Bound states of a waveguide link with two leads

· · · A · · · ·
· · · B C · · ·
· D · E · · · ·
F G H I J K L M
· · N · O · · ↓
· P Q · R · · ·
S T · · · · · ·
· ↓ · · · · · ·

The lettered columns are 2, 3, 2, 2, 1, 3, 2 and 3 wide, and the rows, from the top, 3, 3, 2, 2, 3, 2 and 1 high. Each arrow continues its row or column to infinity. With hard walls, bound the eigenvalues λₙ of −∇² below the continuum.

Bounds are rounded outwards (lower ones down, upper ones up).

The leads are 3 wide, so the continuum's edge is π²/9 = 1.096623. Cutting off the leads and separating these pieces, with Neumann conditions on all sides that aren't entirely wall, can only lower any level that lies below the edge:

piece | size | hard on | levels/π²
A | 2×3 | left, right, top | too high: (1/2)² + (1/6)² = 5/18
BC | 3×3 | left, right | too high: (1/3)² + 0 = 1/9
D | 3×2 | left, right, top | too high: (1/3)² + (1/4)² = 25/144
E | 2×2 | left, right | too high: (1/2)² + 0 = 1/4
FG | 5×2 | left, bottom | (1/10)² + (1/4)² = 29/400; too high: (3/10)² + (1/4)² = 61/400
H | 2×2 | top | 0 + (1/4)² = 1/16; too high: (1/2)² + (1/4)² = 5/16
IJ | 3×2 | no side | 0 + 0 = 0; too high: (1/3)² + 0 = 1/9
KL | 5×2 | bottom, top | too high: 0 + (1/2)² = 1/4
M | 3×2 | right, top | (1/6)² + (1/4)² = 13/144; too high: (1/2)² + (1/4)² = 5/16
N | 2×3 | left, right | too high: (1/2)² + 0 = 1/4
OR | 1×5 | left, right, bottom | too high: 1 + (1/10)² = 101/100
PT | 3×3 | top | 0 + (1/6)² = 1/36; too high: (1/3)² + (1/6)² = 5/36
Q | 2×2 | right, bottom | too high: (1/4)² + (1/4)² = 1/8
S | 2×1 | left, bottom, top | too high: (1/4)² + 1 = 17/16

With five values below 1/9, at most five levels lie there. Hard walls around DG give 25/144, too high to show binding.

Hersch's method gives each shared border its own number p, and adds p∫ψ² over that border to the energy on one side and −p∫ψ² on the other, which changes nothing in total. Each rectangle then separates into intervals with these Robin coefficients at their ends (∞ at walls, 0 at leads), and the lettered part's energy is at least the lowest rectangle's level. The table gives each interval's two coefficients and its ground state, with rounded constants and coordinates measured within the rectangle, and adds up the exact levels, each rounded down.

cell | x ends: ground state | y ends: ground state | level ≥
A | (∞, ∞): sin(πx/2) | (−1.19, ∞): sinh(1.19(3−y)) | 2.467 − 1.412 = 1.055
B | (∞, 1.01): sin(1.15x) | (−0.54, 1.19): sinh(0.522(3−y) + 0.47) | 1.314 − 0.273 = 1.041
C | (−1.01, ∞): sinh(0.173(1−x)) | (∞, ∞): sin(πy/3) | −0.031 + 1.096 = 1.065
D | (∞, ∞): sin(πx/3) | (−0.53, ∞): sinh(0.213(2−y)) | 1.096 − 0.046 = 1.050
E | (∞, ∞): sin(πx/2) | (−1.18, 0.54): cosh(1.19(2−y) + 0.49) | 2.467 − 1.411 = 1.056
F | (∞, −1.21): sinh(1.19x) | (∞, ∞): sin(πy/2) | −1.415 + 2.467 = 1.052
G | (1.21, −0.27): sinh(0.0831x + 0.069) | (∞, 0.53): sin(1.02y) | −0.007 + 1.048 = 1.041
H | (0.27, 0.61): cos(0.605x − 0.42) | (0.06, ∞): sin(0.822(2−y)) | 0.365 + 0.675 = 1.040
I | (−0.61, 0.93): sinh(0.584(2−x) + 0.74) | (∞, 1.18): sin(1.18y) | −0.341 + 1.388 = 1.047
J | (−0.93, 1.19): sinh(0.884(1−x) + 0.96) | (2.97, ∞): sin(1.36(2−y)) | −0.783 + 1.840 = 1.057
K | (−1.19, 1.16): cosh(1.19(3−x) + 2.2) | (∞, ∞): sin(πy/2) | −1.417 + 2.467 = 1.050
L | (−1.16, −0.27): cosh(1.19(2−x) − 0.23) | (∞, ∞): sin(πy/2) | −1.421 + 2.467 = 1.046
M | (0.27, ∞): sin(0.654(3−x)) | (0, ∞): cos(πy/4) | 0.427 + 0.616 = 1.043
N | (∞, ∞): sin(πx/2) | (−1.19, −0.06): cosh(1.19(3−y) − 0.050) | 2.467 − 1.422 = 1.045
O | (∞, ∞): sin(πx) | (2.97, −2.97): exp(2.97y) | 9.869 − 8.821 = 1.048
P | (∞, 0.71): sin(0.772x) | (−0.16, ∞): sin(0.668(2−y)) | 0.595 + 0.445 = 1.040
Q | (−0.71, ∞): sinh(0.585(2−x)) | (∞, 1.19): sin(1.18y) | −0.343 + 1.392 = 1.049
R | (∞, ∞): sin(πx) | (∞, −2.97): sinh(2.97y) | 9.869 − 8.821 = 1.048
S | (∞, −2.97): sinh(2.97x) | (∞, ∞): sin(πy) | −8.821 + 9.869 = 1.048
T | (2.97, ∞): sin(0.945(3−x)) | (0, 0.16): cos(0.390y) | 0.892 + 0.151 = 1.043

The lowest is 1.040, which is below the edge and decides nothing.

Cut each lead off. A hard wall at the cut raises the levels. A Robin wall with the coefficient κ = √(t − ε), where t is that lead's threshold, can only lower any level that lies below the energy ε. With ε at the edge, finite elements (Lehmann–Goerisch from below, Ritz from above) bracket the count:

lead kept, in widths | Robin levels ≥ | hard levels ≤ | count | time
0 | 1.191 | 1.417 | 0 | 0.3 s
1/2 | 1.147 | 1.414 | 0 | 0.4 s
3/2 | 1.119 | 1.210 | 0 | 0.5 s

So no level lies below the edge.